Stretching zero-point energy of 2-methyl-1,3-dioxolane

Consider the 8 bonds to hydrogen of 2-methyl-1,3-dioxolane (SMILES CC1OCCO1), in one puckered conformation, leaving out all other motion: 1 is C–H (1.100 Å, a = 1.92 Å⁻¹); 2 is C–H (1.100 Å, a = 1.92 Å⁻¹); 3 is C–H (1.100 Å, a = 1.92 Å⁻¹); 4 is C–H (1.115 Å, a = 2.03 Å⁻¹); 5 is C–H (1.104 Å, a = 1.97 Å⁻¹); 6 is C–H (1.105 Å, a = 1.98 Å⁻¹); 7 is C–H (1.100 Å, a = 1.94 Å⁻¹); 8 is C–H (1.109 Å, a = 1.99 Å⁻¹). With Δrᵢ a bond's extension and aᵢ its Morse parameter, let xᵢ = aᵢΔrᵢ ∈ ℝ, pᵢ = −i∂/∂xᵢ and yᵢ = 1 − exp(−xᵢ). Wilson's kinetic matrix and B3LYP/def2-SVP force constants, rounded and without couplings under 0.4%, give symmetric matrices g and f. In cm⁻¹, H = p·gp + y·fy, with

p·gp = 66.8(p₁² + p₂² + p₃²) + 74.7p₄² + 70.4p₅² + 71.1p₆² + 68.2p₇² + 71.8p₈² − 3.4(p₁p₂ + p₁p₃ + p₅p₆) − 3.3p₂p₃ − 3.5p₇p₈,
y·fy = 36600(y₁² + y₂²) + 36700y₃² + 28800y₄² + 33200y₅² + 32800y₆² + 35700y₇² + 31500y₈² + 810y₅y₆ + 670y₇y₈.

Bound its lowest eigenvalue E. All claims are about this model, not about experiment.

Bounds, including any figure marked "at least", are rounded outwards (lower ones down, upper ones up); within lower bounds, ε and d·η/2 are rounded up, and the bonds' energies down. The percentages below come from the printed numbers.

Uncoupled, each bond would be a Morse oscillator with energy √(gᵢᵢfᵢᵢ) − gᵢᵢ/4, in all 1546.9112 + 1546.9112 + 1549.0458 + 1448.0765 + 1511.2165 + 1509.3399 + 1543.3153 + 1485.9449 = 12140.7613. Since |2gᵢⱼpᵢpⱼ| ≤ ε(gᵢᵢpᵢ² + gⱼⱼpⱼ²) for ε = |gᵢⱼ|/√(gᵢᵢgⱼⱼ), and likewise for f, paying for the cross terms leaves the shares (0.948, 0.949, 0.949, 1, 0.975, 0.975, 0.974, 0.974) of the gᵢᵢ and (1, 1, 1, 1, 0.987, 0.987, 0.99, 0.99) of the fᵢᵢ. So E ≥ 1506.58 + 1507.36 + 1509.44 + 1448.07 + 1482.58 + 1480.74 + 1515.62 + 1459.29 = 11909.68, and with one quantum in bond 4 the next level is at least 14693.78.

Completing a square with any vector field F(x) gives p·gp ≥ div F − F·g⁻¹F. Take F = N(y − η) for a matrix N with diagonal d, so that div F = Σdᵢ(1 − yᵢ), and put η = f⁻¹d/2. What remains is a quadratic form, and

E ≥ tr N − d·η/2 whenever f − Nᵀg⁻¹N ⪰ 0.

For N = diag(1523.3, 1523.8, 1526, 1466.7, 1519.5, 1517.8, 1548.6, 1492.1) that matrix has the pivots 1820, 1340, 3.77, 2.02, 384, 7.09, 514, 3.46, and E ≥ 12117.8 − 134.90. The choice N = √(gf) makes the matrix vanish. Its trace is half the sum of the harmonic frequencies 2933.5, 3002.8, 3037.4, 3048.7, 3073.5, 3124.8, 3166.6, 3169.1, which before their rounding is at least 12278.183. It has d = (1563.35, 1563.36, 1565.50, 1466.75, 1528.56, 1526.86, 1560.14, 1503.66) and η = (0.0214, 0.0214, 0.0213, 0.0255, 0.0227, 0.0230, 0.0216, 0.0236), whose unrounded values give d·η/2 ≤ 138.337.

From above, take the product of exp(−bᵢ(1 − mᵢ)xᵢ + bᵢyᵢ), with b = (23.41, 23.41, 23.44, 19.64, 21.72, 21.48, 22.88, 20.95) and means ⟨y⟩ = m = (0.0214, 0.0214, 0.0213, 0.0255, 0.0227, 0.023, 0.0216, 0.0236). Its energy is 6002.34 (kinetic) + 6000.87 (variances) + 138.32 (m·fm). Ritz's method multiplies it by polynomials in y. Each distance below is to the best opposite bound, 12139.860101 or 12139.860103, relative to the anharmonic correction 138.337.

method | bound | distance | time
N diagonal | ≥ 11982.90 | 113% | 30 ms
N on bonds that meet (18 entries) | ≥ 12139.846 | 0.010% | 30 ms
N full (64 entries) | ≥ 12139.846 | 0.010% | 10 ms
degree 0 (1 function) | ≤ 12141.6 | 1.3% | 40 ms
degree 2 (45 functions) | ≤ 12139.886 | 0.019% | 50 ms
degree 4 (495 functions) | ≤ 12139.860140 | 2.8×10⁻⁵% | 60 ms
degree 6 (3003 functions) | ≤ 12139.860103 | 1.4×10⁻⁶% | 100 ms

Temple's inequality, with the variance 0.002496 at degree 6 and the next level's bound 14693.78, gives E ≥ 12139.860101. That beats the full N. So 12139.860101 ≤ E ≤ 12139.860103 for 2-methyl-1,3-dioxolane, and the uncoupled value is too high by at least 0.90.

Forcing some entries of N to zero, and maximizing its trace again, shows what the 5 kinds of pair with the largest |NᵢⱼNⱼᵢ| are worth; the loss is the fall in the lower bound. Couplings are relative to the geometric mean of the diagonal, and the correlation of the y's is the Ritz state's.

pairs | bonds | in g | in f | correlation | loss
(1,3) | C–H, C–H | −0.025 | 0 | −0.013 | 39
(1,2) | C–H, C–H | −0.025 | 0 | −0.013 | 39
(2,3) | C–H, C–H | −0.025 | 0 | −0.012 | 38
(7,8) | C–H, C–H | −0.025 | 0.010 | −0.017 | 22
(5,6) | C–H, C–H | −0.024 | 0.012 | −0.018 | 18

For other masses, recalculate the full N, and the Ritz value at degree 6 with b and m adapted to the new g. A deuteron on bond 1 makes g₁₁ = 35.99 and 11731.354 ≤ E ≤ 11731.369. A deuteron on bond 2 makes g₂₂ = 35.99 and 11731.362 ≤ E ≤ 11731.377. A deuteron on bond 3 makes g₃₃ = 35.99 and 11730.794 ≤ E ≤ 11730.809. A deuteron on bond 4 makes g₄₄ = 40.26 and 11758.500 ≤ E ≤ 11758.514. A deuteron on bond 5 makes g₅₅ = 37.97 and 11741.639 ≤ E ≤ 11741.654. A deuteron on bond 6 makes g₆₆ = 38.34 and 11742.064 ≤ E ≤ 11742.078. A deuteron on bond 7 makes g₇₇ = 36.75 and 11732.506 ≤ E ≤ 11732.520. A deuteron on bond 8 makes g₈₈ = 38.71 and 11748.224 ≤ E ≤ 11748.238. In this model deuterium therefore prefers bond 3 (C–H), by at least 0.54 cm⁻¹.

Gaps and ratios use the printed bounds unless stated. Intermediate decimals and uncertified values are each rounded from full precision. The final lower bound is from Temple's inequality.